Counting the bound states of the well e^(−r) + 2e^(−3r/2)

In the continuum in three dimensions, H = −∇² + V(r) (ħ = 1, mass ½), with V(r) = −60(e^(−r) + 2e^(−3r/2)). For E = 0, −20 and −40, limit the number N(ℓ) of levels below E with angular momentum ℓ, and the total Σ(2ℓ + 1)N(ℓ).

Limits and their constants are rounded outwards to the digits shown (lower ones down, upper ones up), before being turned into whole counts. The tables' limits and the percentages come from the printed numbers.

In t = ln r, N(ℓ) counts the levels of −d²/dt² − q below −λ², where λ = ℓ + ½ and q = r²(E − V). At E = 0, q = 60r²(e^(−r) + 2e^(−1.5r)), which peaks at r ≈ 1.6. As q ≤ 58.89 ≤ 8.5², only ℓ ≤ 7 can count (Hardy). Each nodal interval needs its own share of ∫q₊^p dt, where q₊ = max(q, 0) (Bargmann for p = 1, otherwise Glaser–Martin–Grosse–Thirring):
∫q₊ dt = 340/3 ≈ 113.33, times 1/2, gives N ≤ 56.67/λ
∫q₊² dt = 347138/75 ≈ 4628.5, times 3/16, gives N ≤ 867.9/λ³
∫q₊⁴ dt ≈ 1.1236×10⁷, times 945/8192, gives N ≤ 1297000/λ⁷
∫√q₊ dt ≈ 21.669, times 2/π, gives N ≤ 13.80, as V is monotonic (Calogero–Cohn)
Solvable wells in t, with y ∝ r^b, give both limits. Pöschl and Teller's c + Ay/(1 + y)² has ⌈(√(A + b²/4) − 2√(λ² − c))/b − ½⌉ levels. A negative count means none. Interval arithmetic proves:
(a) Aimed at ℓ = 5, y = r/1.5 allows q ≥ −105.05 + 640y/(1 + y)², so N ≥ ⌈24.803 − 2√(λ² + 105.05)⌉.
(b) Aimed at ℓ = 0, y = (r/1.3)² allows q ≥ −4.41 + 224y/(1 + y)², so N ≥ ⌈7.000 − √(λ² + 4.41)⌉.
(c) Aimed at ℓ = 5, y = (r/1.6)² allows q ≤ 7.14 + 208y/(1 + y)², so N ≤ ⌈6.729 − √(λ² − 7.14)⌉ for λ² > 7.14.
(d) Aimed at ℓ = 0, y = (r/1.4)² allows q ≤ 0.16 + 284y/(1 + y)², so N ≤ ⌈7.941 − √(λ² − 0.16)⌉.
The table has the three integral limits that depend on λ, which are to be rounded down, and the lettered ones, which are to be rounded up. Then come the range that all the limits prove, Calogero and Cohn's included, and the true N from a validated node count.
ℓ | p=1 | p=2 | p=4 | (a) | (b) | (c) | (d) | proved | N
0 | 113.4 | 6950 | 167000000 | 4.27 | 4.84 | none | 7.65 | 5–8 | 7
1 | 37.8 | 258 | 76000 | 4.08 | 4.41 | none | 6.50 | 5–7 | 6
2 | 22.7 | 55.6 | 2130 | 3.70 | 3.73 | none | 5.48 | 4–6 | 5
3 | 16.2 | 20.3 | 202 | 3.14 | 2.91 | 4.47 | 4.47 | 4–5 | 4
4 | 12.6 | 9.53 | 34.8 | 2.41 | 2.03 | 3.11 | 3.46 | 3–4 | 3
5 | 10.4 | 5.22 | 8.52 | 1.53 | 1.11 | 1.93 | 2.46 | 2 | 2
6 | 8.72 | 3.17 | 2.65 | 0.52 | 0.16 | 0.81 | 1.46 | 1 | 1
7 | 7.56 | 2.06 | 0.98 | −0.60 | −0.79 | −0.27 | 0.46 | 0 | 0
The total, 140, is bracketed by 5 + 15 + 20 + 28 + 27 + 22 + 13 = 130 and 8 + 21 + 30 + 35 + 36 + 22 + 13 = 165. For ℓ ≤ 7, Bargmann alone allows 873, and all the integrals 370. Numerically, as λ rises from ½, N drops at λ ≈ 0.687, 1.945, 3.096, 4.180, 5.220, 6.225 and 7.204. These have Σλ ≈ 28.557 and Σλ³ ≈ 867.72, which are 50% and 99.98% of their Lieb–Thirring limits, 56.67 and 867.9.

At E = −20, q = 20r²(−1 + 3e^(−r) + 6e^(−1.5r)), which peaks at r ≈ 0.96 and vanishes at 1.71. As q ≤ 28.95 ≤ 5.5², only ℓ ≤ 4 can count. The integrals are about 40.059, 805.53, 474260 and 11.0114, so N ≤ 20.03/λ, 151.1/λ³, 54710/λ⁷ and 7.02.
Morse's c + A(2y − y²) has ⌈(√A − √(λ² − c))/|b| − ½⌉ levels.
(a) Aimed at ℓ = 3, y = (r/0.96)^(5/4) allows q ≥ −5.2 + 34(2y − y²), so N ≥ ⌈4.164 − 4√(λ² + 5.2)/5⌉.
(b) Aimed at ℓ = 0, y = r^(3/2) allows q ≥ −0.49 + 29(2y − y²), so N ≥ ⌈3.090 − 2√(λ² + 0.49)/3⌉.
(c) Aimed at ℓ = 3, y = (r/0.86)³ allows q ≤ 5.37 + 104y/(1 + y)², so N ≤ ⌈2.936 − 2√(λ² − 5.37)/3⌉ for λ² > 5.37.
(d) Aimed at ℓ = 0, y = (r/0.7)^(5/2) allows q ≤ 0.21 + 160y/(1 + y)², so N ≤ ⌈4.585 − 4√(λ² − 0.21)/5⌉.
ℓ | p=1 | p=2 | p=4 | (a) | (b) | (c) | (d) | proved | N
0 | 40.1 | 1210 | 7010000 | 2.29 | 2.51 | none | 4.43 | 3–5 | 3
1 | 13.4 | 44.8 | 3210 | 1.98 | 1.98 | none | 3.45 | 2–4 | 3
2 | 8.02 | 9.68 | 89.7 | 1.45 | 1.35 | 2.32 | 2.62 | 2–3 | 2
3 | 5.73 | 3.53 | 8.51 | 0.82 | 0.71 | 1.19 | 1.81 | 1–2 | 1
4 | 4.46 | 1.66 | 1.47 | 0.12 | 0.05 | 0.37 | 1.01 | 1 | 1
The total, 38, is bracketed by 3 + 6 + 10 + 7 + 9 = 35 and 5 + 12 + 15 + 14 + 9 = 55.

At E = −40, q = 20r²(−2 + 3e^(−r) + 6e^(−1.5r)), which peaks at r ≈ 0.69 and vanishes at 1.16. As q ≤ 15.58 ≤ 4.5², only ℓ ≤ 3 can count. The integrals are about 20.144, 216.02, 36637 and 7.6460, so N ≤ 10.08/λ, 40.51/λ³, 4227/λ⁷ and 4.87.
(a) Aimed at ℓ = 2, y = (r/0.69)^(5/4) allows q ≥ −3.82 + 19(2y − y²), so N ≥ ⌈2.987 − 4√(λ² + 3.82)/5⌉.
(b) Aimed at ℓ = 0, y = (r/0.73)^(3/2) allows q ≥ −0.25 + 14(2y − y²), so N ≥ ⌈1.994 − 2√(λ² + 0.25)/3⌉.
(c) Aimed at ℓ = 2, y = (r/0.61)³ allows q ≤ 2.07 + 60y/(1 + y)², so N ≤ ⌈2.130 − 2√(λ² − 2.07)/3⌉ for λ² > 2.07.
(d) Aimed at ℓ = 0, y = (r/0.54)^(5/2) allows q ≤ 0.16 + 76y/(1 + y)², so N ≤ ⌈3.023 − 4√(λ² − 0.16)/5⌉.
ℓ | p=1 | p=2 | p=4 | (a) | (b) | (c) | (d) | proved | N
0 | 20.2 | 325 | 542000 | 1.37 | 1.52 | none | 2.79 | 2–3 | 2
1 | 6.72 | 12.1 | 248 | 1.01 | 0.93 | 1.85 | 1.87 | 2 | 2
2 | 4.04 | 2.60 | 6.93 | 0.44 | 0.29 | 0.77 | 1.05 | 1 | 1
3 | 2.88 | 0.95 | 0.66 | −0.22 | −0.37 | 0.01 | 0.25 | 0 | 0
The total, 13, is bracketed by 2 + 6 + 5 = 13 and 3 + 6 + 5 = 14.